Second-order bounds on the π population of C3 in phenylborane

Phenylborane, C₆H₇B, is the planar ring C(BH₂)–CH–CH–CH–CH–CH, numbered 1 to 6 in that order, with B7 on C1. The ring atoms lie on a circle in the yz plane, with z pointing from its centre to C1 and numbers increasing from +z towards +y, and outside bonds are radial (120° angles within substituents). Its bonds, and their symmetric copies, are C1–C2 = 1.41, C2–C3 = 1.40, C3–C4 = 1.40, C1–B7 = 1.54, B–H = 1.19 and C–H = 1.09 Å. Ĥ is the Coulomb Hamiltonian of 6 π electrons (42 more are frozen) in 7 orbitals: π₁² π₂² π₃² of Hartree–Fock (RHF) in cc-pVDZ, and the 4 virtual π combinations closest to the STO-3G space. Its rounded integrals define a finite-basis problem, not the continuum one. Energies are in Eh, with totals counted from E(RHF) = −255.979 Eh. The Fock levels are π₁ −0.502, π₂ −0.344 (34% on C1), π₃ −0.339 (26% each on C3 and C5), π₄ 0.153 (48% on B7), π₅ 0.237 (26% each on C2 and C6), π₆ 0.311 (39% on B7) and π₇ 0.476 (24% on C1). Percentages are uncertified weights of orbitals on atoms and, below, of vectors in excitations i → a of the RHF determinant (only the largest are listed).

ψ is the lowest of 260 ¹A₁ states (in C₂v), and A is the π population of C3, the number of electrons in its atomic orbital, averaged over its C₂v images. Operators are projected on these states. Atomic orbitals are the valence STO-3G functions, projected on the active orbitals and Löwdin-orthogonalized. Enclose ⟨A⟩ in ψ with a width quadratic in the error of the trial states φ: configuration interaction truncated by excitation rank. A sharp floor under the second level may be used. Bounds are rounded outwards. Widths are taken from the printed bounds; other table entries, intermediate steps and diagnostics use unrounded values.

As exceptions, shares of the width and ratios quoted in the text come from the printed numbers. The bound s on the sine of φ's angle to ψ is rounded up.

The one-electron matrix of A has the rounded eigenvalues 0 (×5), 0.5 (×2). Filling the unrounded ones from either end with 3 pairs gives A₋ = 0 ≤ A ≤ A₊ = 2. The second ¹A₁ level (82% π₂ → π₄), rounded down, is β = 0.248. A verified Cholesky factorization of Ĥ − β plus a rank-one term proves that only ψ lies below it (this step needs the whole matrix, and is not timed below). Let E and a be the means in φ, r = (Ĥ − E)φ, σ = ‖r‖ and f = (A − a)φ. By Temple and Eckart, the sine of φ's angle to ψ is at most s = σ/√(σ² + (β − E)²).

For x ⊥ φ, subtracting [Ĥ, |x⟩⟨φ| − |φ⟩⟨x|] from A leaves ⟨A⟩ unchanged since ψ is an eigenstate (the hypervirial theorem). In φ, the mean becomes a′ = a − 2⟨r, x⟩ and the spread ρ = ‖f − Kx‖, where K is Ĥ − E projected off φ. Splitting ψ along and across φ then puts ⟨A⟩ between a′ ∓ 2sρ + s²(A∓ − a′ ∓ 2σ‖x‖), and solving Kx ≈ f removes the term linear in s.

CISDTQ has E = −0.0649 and σ = 0.008717, so s = 0.008717/√(0.008717² + 0.3129²) ≈ 0.0279. It has a = 1.00842, ‖f‖ = 0.4326 and ⟨r, f⟩ = 3.56×10⁻⁶. On f, K has mean 0.50237 and root mean square 0.52015, so the best multiple is x = (0.50237/0.52015²) f = 1.86 f, with ρ = 0.4326×√(1 − (0.50237/0.52015)²) ≈ 0.112. With x minimizing ρ among m vectors f, Kf, …:
m | ms | ρ | ‖x‖ | a′ | 2sρ | lower | upper
0 | – | 0.433 | 0 | 1.00842 | 0.0241 | 0.983 | 1.034
1 | 0.5 | 0.112 | 0.803 | 1.00840 | 0.00625 | 1.001 | 1.016
2 | 2 | 0.0398 | 0.912 | 1.00841 | 0.00222 | 1.0053 | 1.0115
4 | 3 | 0.00934 | 0.938 | 1.00840 | 0.000520 | 1.0070 | 1.0097
8 | 4 | 0.00122 | 0.941 | 1.00840 | 6.77×10⁻⁵ | 1.0075 | 1.0093
16 | 6 | 3.29×10⁻⁶ | 0.941 | 1.00840 | 1.83×10⁻⁷ | 1.0076 | 1.0092

At m = 8 the bounds are 1.00840 − 6.77×10⁻⁵ − 0.000776×(1.008 + 0.016) and 1.00840 + 6.77×10⁻⁵ + 0.000776×(0.992 + 0.016). The two terms in ρ are then 7.5% of the width, against 95% at m = 0. The last x is 60% π₃ → π₅, 9.1% π₂ → π₆ and 8.3% π₁ → π₆, and its largest contributions to a′ − a are −6.1×10⁻⁶ (π₁ π₂² π₃² → π₄² π₅² π₇), 5.8×10⁻⁶ (π₁ π₂² π₃² → π₄ π₅² π₆ π₇) and −3.4×10⁻⁶ (π₁² π₂² π₃ → π₄² π₅ π₆ π₇).

Diagonalization gives 1.0084, from which these errors are counted. Each row uses the first m within 15% of its best width, and the last column divides its width by 0.0114, the distance from RHF's 1.0198 to the uncertified true 1.0084 (A₋ or A₊ marks a bound no better than that):
φ | dimension | σ | s | error of a | of the last a′ | width at m = 0 | m used | lower | upper | relative width
RHF | 1 | 0.224 | 0.671 | 0.011 | −0.0025 | 2.0 | 4 | 0.2 | 1.8 | 140
CISD | 51 | 0.0720 | 0.227 | 0.0012 | −4.2×10⁻⁵ | 0.52 | 4 | 0.94 | 1.08 | 12
CISDT | 134 | 0.0650 | 0.206 | 0.00038 | 5.3×10⁻⁵ | 0.46 | 4 | 0.95 | 1.07 | 11
CISDTQ | 222 | 0.00872 | 0.0279 | 1.6×10⁻⁵ | −3.5×10⁻⁷ | 0.051 | 8 | 1.0075 | 1.0093 | 0.16
CISDTQ5 | 253 | 0.00824 | 0.0264 | 1.9×10⁻⁶ | 3.7×10⁻⁷ | 0.048 | 8 | 1.0076 | 1.0092 | 0.14

From CISD to CISDTQ5, s falls 8.6-fold, the plain width 11-fold and the corrected one 88-fold. The RHF value, 1.01979, is first excluded by CISDTQ, and that proves that correlation in this space lowers ⟨A⟩ by 0.0105 to 0.0122. Of the uncertified shift, −0.0114, changes of occupation (chiefly π₁ −0.034, π₂ −0.073, π₃ −0.077, π₄ +0.051 and π₅ +0.076) supply −0.0059. The other −0.0055 is off-diagonal, A_pq times the density matrix, with its largest terms from π₃–π₅ (2×0.250×(−0.0119) ≈ −0.0060), π₄–π₆ (2×0.0405×0.0329 ≈ 0.0027) and π₆–π₇ (2×0.115×0.00734 ≈ 0.0017).